Pairing of 6 active spin-½ atoms in shells of a 2:1 prolate trap: quasi-spin bounds

Above three frozen levels, the model keeps five levels at ε = 0, 1, 2, 3, 4 (in model units), with room for Ω = 3, 6, 6, 10, 10 time-reversed pairs. All 6 spin-½ atoms are paired (seniority 0). With p_j pairs in level j, and S₊ = Σ S_j₊ creating a pair in any state,
H = 2 p₂ + 4 p₃ + 6 p₄ + 8 p₅ − G S₊S₋, G = 0.3.
Bound the lowest energy E in this sector.

Bounds are rounded outwards (lower ones down, upper ones up), and the terms that go into them to the safe side. Gaps come from the printed numbers, unless stated otherwise.

The levels are quasi-spins 3/2, 3, 3, 5, 5, with S_j₊S_j₋ = p_j(Ω_j − p_j + 1). The Fermi sea p = (3, 0, 0, 0, 0) gives E ≤ 0 − 0.3·(3·1) = −0.9. The total quasi-spin is ≤ 35/2, so its Casimir gives S₊S₋ ≤ 3·33 = 99 and E ≥ 0 − 0.3·99 = −29.7. The state φ that attains 99 fills each level to 3/35, and has energy (3/35)·176 − 29.7 ≤ −14.61.

Cauchy–Schwarz. With weights w = 0.146, 0.22, 0.177, 0.245, 0.212 of sum 1, S₊S₋ ≤ Σ S_j₊S_j₋/w_j, so H ≥ Σ f_j(p_j) with convex f_j:
f₁ = −(0.3/0.146) p(4 − p), increments −6.16, −2.05, 2.05
f₂ = 2 p − (0.3/0.22) p(7 − p), increments −6.18, −3.45, −0.73, 2.00, 4.73, 7.45
f₃ = 4 p − (0.3/0.177) p(7 − p), increments −6.17, −2.78, 0.61, 4.00, 7.39, 10.78
f₄ = 6 p − (0.3/0.245) p(11 − p), increments −6.24, −3.80, −1.35, 1.10, …, 15.80
f₅ = 8 p − (0.3/0.212) p(11 − p), increments −6.15, −3.32, −0.49, 2.34, …, 19.32
The 3 smallest increments end at −6.17 (next: −6.16) and give p = (0, 1, 1, 1, 0), so E ≥ 0 − 6.182 − 6.17 − 6.245 + 0 ≥ −18.60.

Cooper pairs as bosons. Since p_j ≥ S_j₊S_j₋/Ω_j, Cauchy–Schwarz shows that each pair has at least the energy z, for any z < 0 with G Σ Ω_j/(2ε_j − z) ≤ 1. At z = −6.184 that sum is 0.3·(3/6.184 + 6/8.184 + 6/10.184 + 10/12.184 + 10/14.184) < 1, so E ≥ 3·(−6.184) ≥ −18.56.

Two-level pieces. Write H as a sum of four pieces, each with one step of the spectrum and a share of G, so that E is at least the sum of their minima. With q pairs above level k, a piece is tridiagonal in q, for two quasi-spins that Perron–Frobenius makes maximal.
k | piece | quasi-spins | q | lowest ≥
1 | 2 q − 0.081 S₊S₋ | 3/2, 16 | 0 to 3 | −3.087
2 | 2 q − 0.093 S₊S₋ | 9/2, 13 | 0 to 3 | −5.571
3 | 2 q − 0.081 S₊S₋ | 15/2, 10 | 0 to 3 | −5.561
4 | 2 q − 0.045 S₊S₋ | 25/2, 5 | 0 to 3 | −3.623
Piece 1 has diagonal (−0.243, −0.916, −1.265, −1.29) and off-diagonal −0.081·(√96, √248, √270). Shifted by 3.087, its pivots are 2.84, 1.95, 0.987, 0.0029 > 0.
Piece 2 has diagonal (−1.953, −1.906, −1.487, −0.696) and off-diagonal −0.093·(√546, √800, √648). Shifted by 5.571, its pivots are 3.62, 2.36, 1.15, 0.0093 > 0.
Piece 3 has diagonal (−3.159, −1.888, −0.293, 1.626) and off-diagonal −0.081·(√780, √1064, √810). Shifted by 5.561, its pivots are 2.40, 1.54, 0.742, 0.026 > 0.
Summing all four, E ≥ −17.85.

Barta. No off-diagonal element of H is positive, so E is at least the least local energy Hψ/ψ of any ψ > 0. With the amplitude Π x_j^p_j on each placement of the 3 pairs, Hψ/ψ = Σ 2ε_j p_j − G[3 + (Σ p_j/x_j)(Σ (Ω_j − p_j) x_j)]. For x = 1, 0.7556, 0.6072, 0.5075, 0.436, the five lowest of the 35 fillings p and the highest are
(0, 0, 0, 3, 0): 18 − 0.3·(3 + 5.911331·19.0893) ≥ −16.753
(0, 0, 3, 0, 0): 12 − 0.3·(3 + 4.9408·18.7902) ≥ −16.752
(0, 3, 0, 0, 0): 6 − 0.3·(3 + 3.97036·18.345) ≥ −16.751
(3, 0, 0, 0, 0): 0 − 0.3·(3 + 3·17.6118) ≥ −16.751
(0, 0, 0, 0, 3): 24 − 0.3·(3 + 6.8808·19.3038) ≥ −16.748
(1, 0, 0, 0, 2): 16 − 0.3·(3 + 5.5872·18.7398) ≥ −16.311
So E ≥ −16.753.

The projected BCS state (S₁₊ + 0.77 S₂₊ + 0.62 S₃₊ + 0.51 S₄₊ + 0.44 S₅₊)³|0⟩/3! has a squared norm of about 355, the t³ coefficient of (1 + t)³ (1 + 0.5929 t)⁶ (1 + 0.3844 t)⁶ (1 + 0.2601 t)¹⁰ (1 + 0.1936 t)¹⁰. It has ⟨p⟩ ≈ 0.623, 0.787, 0.527, 0.606, 0.456 and, from unrounded values, Σ 2ε_j⟨p_j⟩ ≤ 10.96787 and ⟨S₊S₋⟩ ≥ 91.85877, so E ≤ 10.96787 − 0.3·91.85877 ≤ −16.5897. Barta's least and greatest local energies Hψ/ψ for a converged ψ > 0 (35 components, 20 ms) give −16.5907 ≤ E ≤ −16.5906, with ⟨p⟩ ≈ 0.624, 0.784, 0.523, 0.615, 0.454. That upper bound is a gain of 15.6906 on the sea, of which this projected state misses 0.0057%.

The column G = 0.3 gives the gap from each lower bound above to −16.5906, as a share of that gain. The other two use their own gains, and retuned, unrounded bounds.
method | G = 0.075 | G = 0.3 | G = 1.2 | time
Casimir | 2280% | 84% | 15% | <1 ms
Cauchy–Schwarz | 7.2% | 13% | 7.2% | 40 ms
bosons | 170% | 13% | 7.2% | 0.1 s
two-level pieces | 307% | 8.0% | 0.31% | 50 ms
Barta | 115% | 1.0% | 0.031% | 30 ms